A lower bound on the ³P° energy of Ti¹⁶⁺, starting from three moments of the distance between electrons

In Ti¹⁶⁺, N = 6 electrons move around a fixed nucleus of charge Z = 22. In atomic units their nonrelativistic Hamiltonian is H = Σ h_i + Σ 1/r_ij, with h = −½∇² − Z/r and the second sum over the 15 pairs. We bound E, the lowest energy with total spin S = 1, orbital angular momentum L = 1 and odd parity, in the continuum and not just in a basis set. H conserves those and the z components of S and L, so we fix them all. States and levels of H always mean those of this sector. Working is shown rounded, but the final bounds have been verified in interval arithmetic from the exact integrals. Bounds on E are rounded outwards, and the windows between them come from the printed numbers. Some other working uses unrounded values, so its last digits may not match, and a number printed as zero may only be small.

Shells and pairs
The levels of h are −Z²/2n², which is −242 for the K shell (1s) and −60.5 for the L shell (2s and 2p). Call everything orthogonal to them external, or X. There h ≥ −Z²/18 = −26.9. The lowest occupation of the shells is K²L⁴, with a one-electron energy of −(3/2)Z² = −726. Its only ³P° term comes from the configuration 1s² 2s 2p³.

The mean of any function of r₁₂ in a pair state is a combination of the direct and exchange radial integrals F^k and G^k of its k-th Legendre component. For Z = 1 these are:
integral | r₁₂ | 1/r₁₂ | 1/r₁₂²
F⁰(1s,1s) | 35/16 | 5/8 | 2/3
F⁰(1s,2s) | 1007/162 | 17/81 | 0.09007
G⁰(1s,2s) | −896/19683 | 16/729 | 512/10935
F⁰(1s,2p) | 2549/486 | 59/243 | 0.08833
G¹(1s,2p) | −896/2187 | 112/2187 | 256/3645
F⁰(2s,2s) | 2167/256 | 77/512 | 4/105
F⁰(2s,2p) | 2001/256 | 83/512 | 17/420
G¹(2s,2p) | −837/256 | 45/512 | 3/56
F⁰(2p,2p) | 1815/256 | 93/512 | 11/210
F²(2p,2p) | −165/256 | 45/512 | 2/21

They scale as 1/Z, Z and Z². Here are the pair states at Z = 22, with the mean number of pairs that the ³P° term has in each.
pair | number | integrals | ⟨r₁₂⟩ | ⟨1/r₁₂⟩ | ⟨1/r₁₂²⟩
1s² ¹S | 1 | F⁰ | 0.09943 | 13.75 | 322.7
1s2s ¹S | 1/2 | F⁰ + G⁰ | 0.2805 | 5.100 | 66.25
1s2s ³S | 3/2 | F⁰ − G⁰ | 0.2846 | 4.134 | 20.93
1s2p ¹P° | 3/2 | F⁰ + (1/3)G¹ | 0.2322 | 5.717 | 54.08
1s2p ³P° | 9/2 | F⁰ − (1/3)G¹ | 0.2446 | 4.966 | 31.42
2s² ¹S | 0 | F⁰ | 0.3848 | 3.309 | 18.44
2s2p ¹P° | 1/2 | F⁰ + (1/3)G¹ | 0.3058 | 4.211 | 28.23
2s2p ³P° | 5/2 | F⁰ − (1/3)G¹ | 0.4048 | 2.922 | 10.95
2p² ¹S | 2/3 | F⁰ + (2/5)F² | 0.3105 | 4.770 | 43.79
2p² ³P | 3/2 | F⁰ − (1/5)F² | 0.3281 | 3.609 | 16.13
2p² ¹D | 5/6 | F⁰ + (1/25)F² | 0.3211 | 4.073 | 27.20
The pairs 2s² ¹S and 2p² ¹S have the same symmetry. The element between them, −G¹(2s,2p)/√3, is 0.08580 for r₁₂ and −1.116 for 1/r₁₂.

The upper bound
Summed over the pairs, the repulsion is 13.75 + (1/2)·5.100 + (3/2)·4.134 + (3/2)·5.717 + (9/2)·4.966 + (1/2)·4.211 + (5/2)·2.922 + (2/3)·4.770 + (3/2)·3.609 + (5/6)·4.073 = 74.8, so the hydrogenic state has the energy −651.2. With Z − q in place of Z in its orbitals, it has −(3/2)(Z² − q²) + 3.401(Z − q). That is least at q = 1.13, and gives E ≤ −653.1. Hydrogenic orbitals with the separate charges 21.6 for 1s, 20.5 for 2s and 19.3 for 2p, made orthogonal in order of n, give E ≤ −654.5.

A first lower bound
Bazley's inequality says that 1/r₁₂ ≥ Π(Π r₁₂ Π)⁻¹Π for any projector Π on pair states. For each pair we may choose Π according to where the other electrons are, since that commutes with everything that acts on the pair. Take Π to project on the KK, KL or LL pair states, whichever makes the number of K electrons 2. The resulting Hamiltonian conserves the occupation of the shells. With two K electrons, each pair within the K and L shells keeps a repulsion of 1/⟨r₁₂⟩. The exception is 2s² ¹S with 2p² ¹S, whose 2 × 2 matrix has to be inverted. That gives them 2.770 and 3.432, with −0.7652 between them. All other pairs keep nothing.

In K²L⁴ the repulsion kept is 10.06 + (1/2)·3.565 + (3/2)·3.513 + (3/2)·4.307 + (9/2)·4.088 + (1/2)·3.271 + (5/2)·2.470 + (2/3)·3.432 + (3/2)·3.048 + (5/6)·3.114 = 59.2, which gives an energy of −666.8. In K²L³X, the K and L electrons must have spin 1/2 or 3/2. Of such terms, 1s² 2s² 2p with 1s² 2p³ ²P° keeps the least repulsion, 10.06 + 3.565 + 3·3.513 + (1/2)·4.307 + (3/2)·4.088 + 2.770 + (1/2)·3.271 + (3/2)·2.470 = 40.6 in 1s² 2s² 2p, likewise 44.4 in 1s² 2p³, and −0.6 between them. The lower eigenvalue of that matrix is 40.5. In the same way, each other occupation that occurs in the sector has a floor under its energy.
occupation | one-electron energy ≥ | lowest term | repulsion kept | floor
K²L³X | −692.4 | 1s² 2s² 2p with 1s² 2p³ ²P° | 40.5 | −651.9
K²L²X² | −658.8 | 1s² 2s² with 1s² 2p² ¹S | 26.8 | −632.0
KL⁵ | −544.5 | – | 0 | −544.5
KL⁴X | −510.9 | – | 0 | −510.9
KL³X² | −477.3 | – | 0 | −477.3
L⁶ | −363.0 | – | 0 | −363.0
L⁵X | −329.4 | – | 0 | −329.4
L⁴X² | −295.8 | – | 0 | −295.8
Of the remaining occupations that symmetry doesn't rule out, K²LX³ has the lowest floor, −608.1.
Every floor is higher, so E ≥ −666.8.

Spending the spare energy
The other occupations have energy to spare, and we can trade it for more repulsion in the lowest one. Write V = 1/r₁₂, W = Π(Π r₁₂ Π)⁻¹Π and Q = 1 − Π. Bazley's inequality loses Δ = ΠVΠ − W. For any operator Y, expanding (1 − r₁₂Y)†V(1 − r₁₂Y) ≥ 0 gives V ≥ Y + Y† − Y†r₁₂Y. With Y = (1 − τ)W + τVΠ, that is V ≥ ΠVΠ − (1 − τ)²Δ + τ(QVΠ + ΠVQ). The last term takes the pair out of Π, and we remove it by completing a square with any κ > 0:
V ≥ ΠVΠ − (1 − τ)²Δ − τ²σ²/κ − κQ, where σ² = ΠV²Π − (ΠVΠ)².
The best τ is Δκ/(Δκ + σ²), which recovers τΔ. In return, a pair that is outside Π now attracts with strength κ. We use this only where the other electrons' shells are those of K²L⁴ less a pair in Π, with its own κ and τ for KK, KL and LL pairs, and keep Bazley's inequality elsewhere.

For example, 1s2p ³P° has Δ = 4.966 − 1/0.2446 = 0.878 and σ² = 31.42 − 4.966² = 6.76. For small κ a class of pairs recovers about κΔ²/σ². Q can be divided as well. Let a pair with both electrons external pay κ′ in place of κ. If σ′² is the share of σ² that comes from such states, then σ²/κ becomes (σ² − σ′²)/κ + σ′²/κ′. Finding σ′² takes further exact integrals, beyond the three moments. Summed over the pairs:
pairs | Δ | σ² | σ′² | Δ²/σ²
KK | 3.69 | 134 | 92.7 | 0.10
KL | 7.76 | 88.4 | 32.8 | 0.68
LL | 4.13 | 38.0 | 23.4 | 0.45

Each other occupation pays for every pair whose removal leaves the same shells as removing a pair from K²L⁴. Its spare energy, the height of its floor above −666.8, has to cover both that payment and the gain in the bound.
occupation | spare energy | payment
K²L³X | 14.8 | 2κ_KL + 3κ_LL
K²L²X² | 34.7 | κ′_LL
KL⁵ | 122.3 | 5κ_KK + 10κ_KL
KL⁴X | 155.9 | κ_KK + 4κ_KL
KL³X² | 189.5 | κ′_KL
L⁶ | 303.8 | 15κ_KK
L⁵X | 337.4 | 5κ_KK
L⁴X² | 371.0 | κ′_KK

The occupation with the least to spare for each payment is K²L³X. A unit of its spare energy buys at first 0.68/2 = 0.34 from KL pairs or 0.45/3 = 0.15 from LL pairs, if κ′ = κ. It pays nothing for KK pairs, so only the other occupations limit κ_KK. We optimize the prices in several forms, to two digits, and note which occupation has the least left over.
form | κ_KK | κ_KL | κ_LL | κ′_KK | κ′_KL | κ′_LL | least left over | gain
all equal | 2.4 | 2.4 | 2.4 | 2.4 | 2.4 | 2.4 | K²L³X | 2.4
only KK pairs | 20 | 0 | 0 | 20 | 0 | 0 | L⁶ | 1.3
only KK and KL pairs | 12 | 5.6 | 0 | 12 | 5.6 | 0 | K²L³X | 3.5
only KK and LL pairs | 20 | 0 | 4 | 20 | 0 | 4 | K²L³X | 2.6
κ′ = κ in each class | 15 | 4.3 | 0.83 | 15 | 4.3 | 0.83 | K²L³X | 3.6
all free | 17 | 3.1 | 1 | 360 | 180 | 29 | K²L³X | 5.4

The proof
KK pairs: σ²/κ is 40.9/17 + 92.7/360 = 2.66, so take τ = 0.58 ≈ 3.69/(3.69 + 2.66). The loss is 0.42²·3.69 + 0.58²·2.66 = 1.55.
KL pairs: σ²/κ is 55.6/3.1 + 32.8/180 = 18.1, so take τ = 0.30 ≈ 7.76/(7.76 + 18.1). The loss is 0.70²·7.76 + 0.30²·18.1 = 5.44.
LL pairs: σ²/κ is 14.6/1 + 23.4/29 = 15.4, so take τ = 0.21 ≈ 4.13/(4.13 + 15.4). The loss is 0.79²·4.13 + 0.21²·15.4 = 3.26.
So K²L⁴ keeps a repulsion of 74.8 − 10.2 = 64.6, for an energy of −661.4. After paying, the lowest other floors are −651.9 − 2·3.1 − 3·1 = −661.1 for K²L³X, −632.0 − 29 = −661.0 for K²L²X² and −544.5 − 5·17 − 10·3.1 = −660.5 for KL⁵.

Result
−661.5 ≤ E ≤ −654.5. The window of 7.0 is 9.4% of the hydrogenic state's repulsion, where Bazley's inequality alone left 12.3.